The head of the 1 ← 0 band of ⁶Li¹³⁷Ba

For the ²Σ⁺ state of ⁶Li¹³⁷Ba, with electron spin ignored, let ρ = r/(3.737 Å) > 0 be the scaled bond length and z = 1 − 1/ρ. At rotational quantum number J, in cm⁻¹,

H_J = 0.2095(−d²/dρ² + J(J + 1)/ρ²) + V, V = 42020z² − 46900z³ − 104700z⁴ − 68800z⁵ + 770000z⁶.

The constant B = 0.2095 belongs to the reduced mass 5.762 u. V was fitted to B3LYP/def2-TZVPP energies from 3.17 to 4.87 Å (rms error 1 cm⁻¹ about its unrounded minimum) and made to keep a single well outside that range; the rounded numbers define H_J.

Its eigenvalues are E(v, J), v = 0, 1, …. The R branch has lines R(J) = E(1, J + 1) − E(0, J). Find a J at which they stop rising and turn back, and prove it. All claims are about this model, not about experiment.

Bounds, including derived ones, are rounded outwards (lower ones down, upper ones up). Widths come from the rounded bounds, not all of which are printed.

An uncertified grid solution has rotational constants B₀ = 0.207989 and B₁ = 0.204869. With m = J + 1 the lines are then near 182.40 + 0.412858m − 0.00312m², highest at J ≈ 65.2. The centrifugal term −4Dm³, with D = 0.2095²/42020 = 1.04×10⁻⁶, moves this to 58.2, and the grid's own lines peak at J = 54. A proof needs opposite signs for

R(54) − R(53) = E(1, 55) − E(1, 54) − E(0, 54) + E(0, 53),
R(55) − R(54) = E(1, 56) − E(1, 55) − E(0, 55) + E(0, 54).

Upper bounds alone decide neither. Sharp lower bounds up to v = 1 need a rough one on v = 2. Sturm's theorem gives V ≥ 19900(z + 0.012)² − 6 on z < 1. This Kratzer potential has the exact levels 19900·1.012²·(1 − g/n²) − 6, with g = 19900/0.2095 = 94988.0668 and n = v + ½ + √(g + (J + ½)²). Hence E(2, 53) ≥ 902.6 (n = 315.310353), E(2, 54) ≥ 923.9 (n = 315.482934), E(2, 55) ≥ 945.5 (n = 315.658613) and E(2, 56) ≥ 967.5 (n = 315.837385).

At J = 55, the 2 functions ρ^(430.6 + k) exp(−420ρ), k = 0, 1, have Ritz values θ = 723.60, 896.18, rounded up. The residuals (H − θᵢ)φᵢ of the Ritz vectors have the Gram matrix

G ≈ [25.49, −3.179; −3.179, 97.41].

The distances to 945.5 are d = 221.9, 49.33. Lehmann's lower bounds are the eigenvalues of the matrix form of Temple's formula,

θᵢδᵢⱼ − Gᵢⱼ/√(dᵢdⱼ) ≈ [723.48, 0.03; 0.03, 894.20],

namely E(0, 55) ≥ 723.48 and E(1, 55) ≥ 894.19.

The table's first two rows take their upper bounds from ρ^430.6 to ρ^431.6, times exp(−420ρ), and each later row adds one power at either end. Widths of enclosures are relative to 2B = 0.419, the spacing of lines near the band's origin. Bounds that are not printed are kept to 7 decimals. Lehmann's times leave out optimizing the Kratzer potential and the exponents.

lower bounds | width of E(0, 55) | width of E(1, 55) | R(54) − R(53) | R(55) − R(54) | time
Kratzer | 6340% | 17700% | [−101, 101] | [−101, 101] | 200 ms
Lehmann, 2 functions | 29% | 475% | [−2.2, 2.2] | [−2.2, 2.2] | 20 ms
Lehmann, 4 functions | 0.095% | 466% | [−2.0, 2.0] | [−2.0, 2.0] | 30 ms
Lehmann, 6 functions | 0.036% | 1.6% | [0.001, 0.015] | [−0.009, 0.006] | 30 ms
Lehmann, 8 functions | 7.2×10⁻⁵% | 0.29% | [0.0069, 0.0093] | [−0.0025, 0.0002] | 30 ms
Lehmann, 10 functions | 4.8×10⁻⁵% | 0.0056% | [0.008156, 0.008200] | [−0.001106, −0.001054] | 40 ms
Lehmann, 12 functions | 2.4×10⁻⁵% | 0.00031% | [0.0081782, 0.0081808] | [−0.0010794, −0.0010762] | 50 ms

Both signs are first decided with 10 functions. The last row gives

J | E(0, J) | E(1, J + 1) | R(J)
53 | [679.5863858, 679.5863859] | [874.1709224, 874.1709235] | [194.5845365, 194.5845377]
54 | [701.3771988, 701.3771989] | [895.9699148, 895.9699161] | [194.5927159, 194.5927173]
55 | [723.5457644, 723.5457645] | [918.1374024, 918.1374041] | [194.5916379, 194.5916397]

So the R branch of ⁶Li¹³⁷Ba turns back at J = 54, about 12.2 cm⁻¹ above the band's origin. The rigid estimate 65.2 is 11 lines too late, and the corrected one, 58.2, is 4 lines too late.

Gaps and ratios use the printed bounds unless stated. Intermediate decimals and uncertified values are each rounded from full precision, but the formula for the lines and both estimates of J use the printed constants.